A bulk donor with Weyl spin–orbit coupling, in a Zeeman field

In effective atomic units, H = ½p² + 0.4σ·p − σ_z − 1/r, with Pauli matrices σ. Enclose E, the lowest level with J_z = L_z + σ_z/2 = −3/2, in the 3D continuum.

Bounds are rounded outwards (lower ones down, upper ones up). Gaps and percentages come from the printed numbers.

Without the attraction, H₀ has the lowest band ½p² − √((0.4p_x)² + (0.4p_y)² + (0.4p_z − 1)²). At its minimum the spin lies along the field, and the energy is E₀ = −0.4²/2 − 1 = −1.08.

Absorbing the coupling into a matrix gauge field costs at most (0.16 + 0.16 + 0.16)/2, so the diamagnetic inequality gives E ≥ −0.5 − 0.24 − 1 = −1.74. Giving 0.275p² to the attraction puts its lowest level in this sector, n = 2, at −0.125/0.55. Then the band of H₀ − 0.275p² starts at −0.4²/0.9 − 1 = −53/45. Together, E ≥ −1.40506. From above, the trial function r e^(−λr) with nℓ, m, spin = 2p, −1, ↓ has ⟨H⟩ = 0.5λ² − 0.5λ + 1, and λ = 0.5 gives E ≤ 0.875.

To prove E ≥ ε, show that H − ε has no negative eigenvalue. For a share t of the kinetic energy, write H − ε = [t(p² + λ²)/2 − 1/r] + W. The bracket is diagonal in the Sturmians, which are Coulomb functions with the common exponent λ and ⟨1/r⟩ = 1, here times i^ℓ. Its entries are tλn − 1, with n = radial nodes + ℓ + 1, so only the first few are negative. If W ≥ 0, then W ≥ WP(PWP)⁻¹PW for any projector P (Aronszajn), and with P on a few Sturmians that leaves a finite matrix. For one function φ, with w = ⟨s, Wφ⟩ on each Sturmian s, the determinant changes sign, so that one negative eigenvalue is lifted, if ⟨φ, Wφ⟩ + Σw²/(tλn − 1) < 0. Sturmians left out of a table have w = 0.

Take t = 0.45, λ = 0.8 and ε = −1.29. Then the band of H₀ − 0.225p² starts at −0.4²/1.1 − 1 = −63/55. That is at least ε + tλ²/2 = −1.146, so W ≥ 0. For the single Sturmian φ with nℓ, m, spin = 2p, −1, ↓,
  Wφ = [0.88/r + 0.97 + 0.4σ·p − σ_z]φ.
The table has each operator's element between s and φ at λ = 1. By scaling, w is their sum with the weights 0.97/0.8 = 1.2125, 0.4 and −1/0.8 = −1.25, plus 0.88 for s = φ.
s (nℓ, m, spin) | overlap | σ·p | σ_z | w | tλn − 1 | w²/(tλn − 1)
2p, −1, ↓ | 2 | 0 | −2 | 5.805 | −0.28 | −120.4
3p, −1, ↓ | −1 | 0 | 1 | −2.463 | 0.08 | 75.83
3d, −1, ↓ | 0 | −1 | 0 | −0.4000 | 0.08 | 2.000
3d, −2, ↑ | 0 | 2 | 0 | 0.8000 | 0.08 | 8.000
The last column and ⟨φ, Wφ⟩ = 5.805 add up to −29 < 0. That lifts the bracket's only negative entry, so E ≥ −1.29.

Now P takes all Sturmians with n ≤ N. The upper bound is Rayleigh–Ritz's in the same shells, with its own λ, and both are checked in interval arithmetic.
N | functions | λ | t | lower | upper | gap/binding | seconds, given λ
2 | 1 | 0.75 | 0.48 | −1.29 | 0.9 | 35 | 0.009
3 | 4 | 0.7 | 0.39 | −1.227 | −1.063 | 2.6 | 0.009
4 | 9 | 0.6 | 0.38 | −1.198 | −1.108 | 1.4 | 0.01
6 | 25 | 0.6 | 0.28 | −1.163 | −1.1368 | 0.41 | 0.01
8 | 49 | 0.6 | 0.235 | −1.1472 | −1.1422 | 0.079 | 0.02
11 | 100 | 0.6 | 0.22 | −1.143386 | −1.143245 | 0.0022 | 0.02
15 | 196 | 0.6 | 0.22 | −1.14328747 | −1.14328672 | 1.2e-5 | 0.04
21 | 400 | 0.6 | 0.22 | −1.14328700643 | −1.14328700624 | 3.0e-9 | 0.2
The binding energy obeys 0.06328700624 ≤ E₀ − E ≤ 0.06328700643, and relative gaps use its lower end. The earlier lower bounds fall short of the best upper one by 943% (diamagnetic inequality), 414% (shared kinetic energy) and 232% (one-function projection).

Perturbation theory from −1/8 adds 1 at first order, and −0.4 (ℓ = 2) at second order. Its total, 0.48, is above the best upper bound by 2560% of the binding energy.

Keeping only the lowest angular momenta, at N = 15 and the same λ, with t searched afresh:
max ℓ | its weight in ψ at N = 21 (uncertified) | lower | upper
1 | 0.0018 | −1.29 | 0.9
2 | 0.2073 | −1.227 | −1.064
3 | 0.3114 | −1.195 | −1.109
4 | 0.2442 | −1.176 | −1.129
5 | 0.1367 | −1.162 | −1.1375

The best Ritz function's moments (uncertified), with the first trial's in brackets, are ⟨1/r⟩ ≈ 0.127 (0.250), ⟨r⟩ ≈ 9.20 (5.00), ⟨σ·p⟩ ≈ −0.438 (0) and ⟨σ_z⟩ ≈ 0.992 (−1.00).

Other levels, bounded the same way:
sector | level | lower | upper | level − E ≥ | ≤
J_z = 1/2 | 1 | −1.614682 | −1.614676 | −0.471395 | −0.471388
J_z = −1/2 | 1 | −1.223354 | −1.223353 | −0.080067 | −0.080065
J_z = 3/2 | 1 | −1.219448 | −1.219447 | −0.076161 | −0.076159

Varying the Zeeman field:
Zeeman field | E₀ | binding at least | at most
0 | −0.08 | 0.238206 | 0.238230
0.5 | −0.58 | 0.071273 | 0.071274
1 | −1.08 | 0.063287 | 0.063288
2 | −2.08 | 0.059392 | 0.059393
4 | −4.08 | 0.057466 | 0.057467